An angle-dependent inverse-square term in two dimensions

(a) In polar coordinates in two dimensions, let K = −∇² − 4/r + V(θ)/r² with V = 1 − (1/4) cos θ (ħ²/2m = 1). Decide whether K is bounded below, and if so enclose its lowest energy E₀.
(b) As in (a), with V = 1 − (1/2) cos θ.

Bounds are rounded outwards (lower ones down, upper ones up). Gaps and percentages come from the rounded numbers as printed.

(a) Let Λ be the lowest level of the angular operator H = −d²/dθ² + V. The radial problem has Λ/r², so by Hardy's inequality K is bounded below if Λ > 0, and not if Λ < 0. The ground state of H has no node, so work among states even in θ. With c = cos θ ∈ [−1, 1], V = 1 − c/4.

For real W(θ), integrating ‖ψ′ + Wψ‖² by parts gives H = A†A + U, with A = d/dθ + W and U = V + W′ − W². As A†A ≥ 0, Λ ≥ inf U, and a number lies under U if the difference can be written with no negative term. With W = (bc + a) sin θ, U = b²c⁴ + 2abc³ + (a² − b² + 2b)c² + (−2ab + a − 1/4)c − a² − b + 1, and inf U is largest near a = 0.243 and b = −0.0264. For W = (6/25 − 3c/125) sin θ,
  W′ = −6c²/125 + 6c/25 + 3/125 and W² = −9c⁴/15625 + 36c³/3125 − 891c²/15625 − 36c/3125 + 36/625
  U = 9c⁴/15625 − 36c³/3125 + 141c²/15625 + 19c/12500 + 604/625
  U − 483/500 = (1 − c)[(36/15625)(c + 5/12)² + c²(27/3125 − 9c/15625)] ≥ 0
so Λ ≥ 483/500 = 0.966.

Take ψ = 1 + c/4, so that ψ′ = −(1/4) sin θ. Averaging over the normalized measure, ⟨cⁿ⁺²⟩/⟨cⁿ⟩ = (n + 1)/(n + 2) and odd moments vanish, so ⟨c²⟩ = 1/2. Then
  norm = ⟨c²/16 + c/2 + 1⟩ = 1/32 + 1 = 33/32
  kinetic = ⟨−c²/16 + 1/16⟩ = −1/32 + 1/16 = 1/32
  potential = ⟨−c³/64 − c²/16 + c/4 + 1⟩ = −1/32 + 1 = 31/32
and Λ ≤ (1/32 + 31/32)/(33/32) = 32/33 < 0.96970.

So K is bounded below. Its Friedrichs extension has E₀ = −16/(1 + 2√Λ)², which increases with Λ: E₀ ≥ −16/(1 + 2√(483/500))² > −1.81914 and E₀ ≤ −16/(1 + 2√(32/33))² < −1.81452.

So −1.81914 ≤ E₀ ≤ −1.81452, a gap of 0.25% of the binding energy. Numerically (uncertified) E₀ ≈ −1.814701. On the same scale the lower bound misses it by 0.24%, and the upper by 0.010%.

(b) With c = cos θ ∈ [−1, 1], V = 1 − c/2.

With W = (bc + a) sin θ, U = b²c⁴ + 2abc³ + (a² − b² + 2b)c² + (−2ab + a − 1/2)c − a² − b + 1, and inf U is largest near a = 0.444 and b = −0.0703. For W = (9/20 − 3c/40) sin θ,
  W′ = −3c²/20 + 9c/20 + 3/40 and W² = −9c⁴/1600 + 27c³/400 − 63c²/320 − 27c/400 + 81/400
  U = 9c⁴/1600 − 27c³/400 + 3c²/64 + 7c/400 + 349/400
  U − 87/100 = (c + 1/6)²[(1 − c)(51/800 − 9c/1600) + 7/3200] + (1/256)(c − 49/150)² + 161/640000 ≥ 0
so Λ ≥ 87/100 = 0.87.

Take ψ = 1 + 5c/12, so that ψ′ = −(5/12) sin θ. Averaging over the normalized measure, ⟨cⁿ⁺²⟩/⟨cⁿ⟩ = (n + 1)/(n + 2) and odd moments vanish, so ⟨c²⟩ = 1/2. Then
  norm = ⟨25c²/144 + 5c/6 + 1⟩ = 25/288 + 1 = 313/288
  kinetic = ⟨−25c²/144 + 25/144⟩ = −25/288 + 25/144 = 25/288
  potential = ⟨−25c³/288 − 35c²/144 + c/3 + 1⟩ = −35/288 + 1 = 253/288
and Λ ≤ (25/288 + 253/288)/(313/288) = 278/313 < 0.8882.

So K is bounded below. Its Friedrichs extension has E₀ = −16/(1 + 2√Λ)², which increases with Λ: E₀ ≥ −16/(1 + 2√(87/100))² = −16/(1 + √87/5)² > −1.9487 and E₀ ≤ −16/(1 + 2√(278/313))² < −1.9225.

So −1.9487 ≤ E₀ ≤ −1.9225, a gap of 1.4% of the binding energy. Numerically (uncertified) E₀ ≈ −1.92529. On the same scale the lower bound misses it by 1.2%, and the upper by 0.14%.